The low levels of HeH₃⁴⁺ as a trigonal pyramid

Nuclei 1–3 (charge 1) are at height z = 0, 2.4 from the z axis, at azimuths 0°, 120° and 240°; nucleus 4 (charge 2) is at (0,0,2.4). They are held fixed. An electron in ℝ³, at distances r₁, …, r₄ from them, has H = −½Δ − 1/r₁ − 1/r₂ − 1/r₃ − 2/r₄ in atomic units. Which levels lie below −0.91125, and in what order?

Bounds are rounded outwards (lower ones down, upper ones up). Gaps come from the printed bounds.

The point group C₃v makes the sites within {1–3} equivalent. Its 3 symmetry sectors are named here by a function that belongs to each, about the centroid, (s) being the invariant one and φ the azimuth; (x,y) is 2-fold. The second level of (s) is called 2(s). One s orbital on each of the 4 sites spans 2×(s) and (x,y), and the 12 p orbitals span 3×(s), 4×(x,y) and (sin 3φ).

The table gives the distances Rᵢⱼ and, from their unrounded values, the potential of the other charges Zⱼ and ⟨H⟩ (rounded up) in each nucleus's own 1s orbital.
site | to 1 | to 2 | to 3 | to 4 | Σ Zⱼ/Rᵢⱼ | 1s energy
1 | 0 | 4.16 | 4.16 | 3.39 | 1.07 | −1.56
4 | 3.39 | 3.39 | 3.39 | 0 | 0.884 | −2.88

By Birman–Schwinger, the levels below −(1.35)²/2 are as many as the eigenvalues above 1.35 of Σ ZᵢPᵢₙ/n, where Zᵢ is site i's charge and Pᵢₙ projects on its shell n of Sturmians (hydrogen orbitals with exponent 1.35) in the inner product of −½Δ + 0.91125. Past shell N, replacing 1/n by 0 can only lower that count, and by 1/(N+1) only raise it. The larger count is finite once 5/(N+1) < 1.35, from N = 3 on. Interval arithmetic gives these numbers of levels in each sector, and of states in all:
N | (s) | (x,y) | others | states | time
2 | ≥2 | ≥0 | ≥0 | ≥2 | 5 ms
3 | 2–11 | 1–9 | 0–1 | 4–30 | 20 ms
4 | 3–6 | 1–4 | 0 | 5–14 | 20 ms
6 | 5 | 3 | 0 | 11 | 30 ms
So exactly 11 states, not counting spin, lie below −0.91125.

Moving the exponent from 1.35 until a count changes encloses each level E.
level | N=4 (0.2 s) | N=8 (0.4 s) | N=13 (5.2 s) | functions | last gap/(−E)
1(s) | [−3.40, −2.29] | [−2.98, −2.76] | [−2.916, −2.851] | 640 | 2%
2(s) | [−1.85, −1.51] | [−1.748, −1.708] | [−1.736, −1.724] | 640 | 0.7%
3(s) | [−1.45, −0.93] | [−1.227, −1.198] | [−1.2183, −1.2118] | 640 | 0.5%
4(s) | [−1.35, −0.85] | [−1.185, −1.096] | [−1.151, −1.123] | 640 | 2%
5(s) | [−1.14, −0.68] | [−1.036, −0.982] | [−1.023, −1.008] | 640 | 1%
1(x,y) | [−1.73, −1.31] | [−1.587, −1.553] | [−1.5760, −1.5678] | 1089 | 0.5%
2(x,y) | [−1.38, −0.85] | [−1.237, −1.202] | [−1.2264, −1.2184] | 1089 | 0.7%
3(x,y) | [−1.08, −0.75] | [−1.0218, −1.0152] | [−1.0202, −1.0191] | 1089 | 0.1%
Of 15 pairs of levels in different sectors, these columns order 6, 13 and 14. N = 13 proves 1(s) < 2(s) < 1(x,y) < 2(x,y) < 3(s) < 4(s) < (5(s), 3(x,y), overlapping).

The counts are also what Lehmann's method needs. If (H−λ)(H+0.91125) is negative on the span of m independent trial functions of a sector, the top m of its counted levels lie above λ. With Ritz's upper bounds, even-tempered s, p, d and f Gaussians of that symmetry give
1(s) in [−2.889008, −2.888967], 2(s) in [−1.730871, −1.730819], 3(s) in [−1.21633, −1.21582], 4(s) in [−1.13777, −1.13743] and 5(s) in [−1.0207, −1.0169] (173 functions, 5.8 s);
1(x,y) in [−1.572721, −1.572638], 2(x,y) in [−1.22369, −1.22341] and 3(x,y) in [−1.0215, −1.0198] (193 functions, 11 s).
Taking the better of each pair of bounds, 1(s) < 2(s) < 1(x,y) < 2(x,y) < 3(s) < 4(s) < (5(s), 3(x,y), overlapping).

The first excitation, to 2(s), costs between 1.15 and 1.16.

With all lengths times 0.5, N = 13 gives 1(s) in [−3.843, −3.827], 2(s) in [−2.503, −2.492], 1(x,y) in [−2.2551, −2.2516], 2(x,y) in [−1.3882, −1.3852], 3(s) in [−1.6125, −1.6075], 4(s) in [−1.3307, −1.3273], 3(x,y) in [−1.27124, −1.27081] and 5(s) in [−1.1536, −1.1476]. So on the way 2(x,y) crosses 3(s).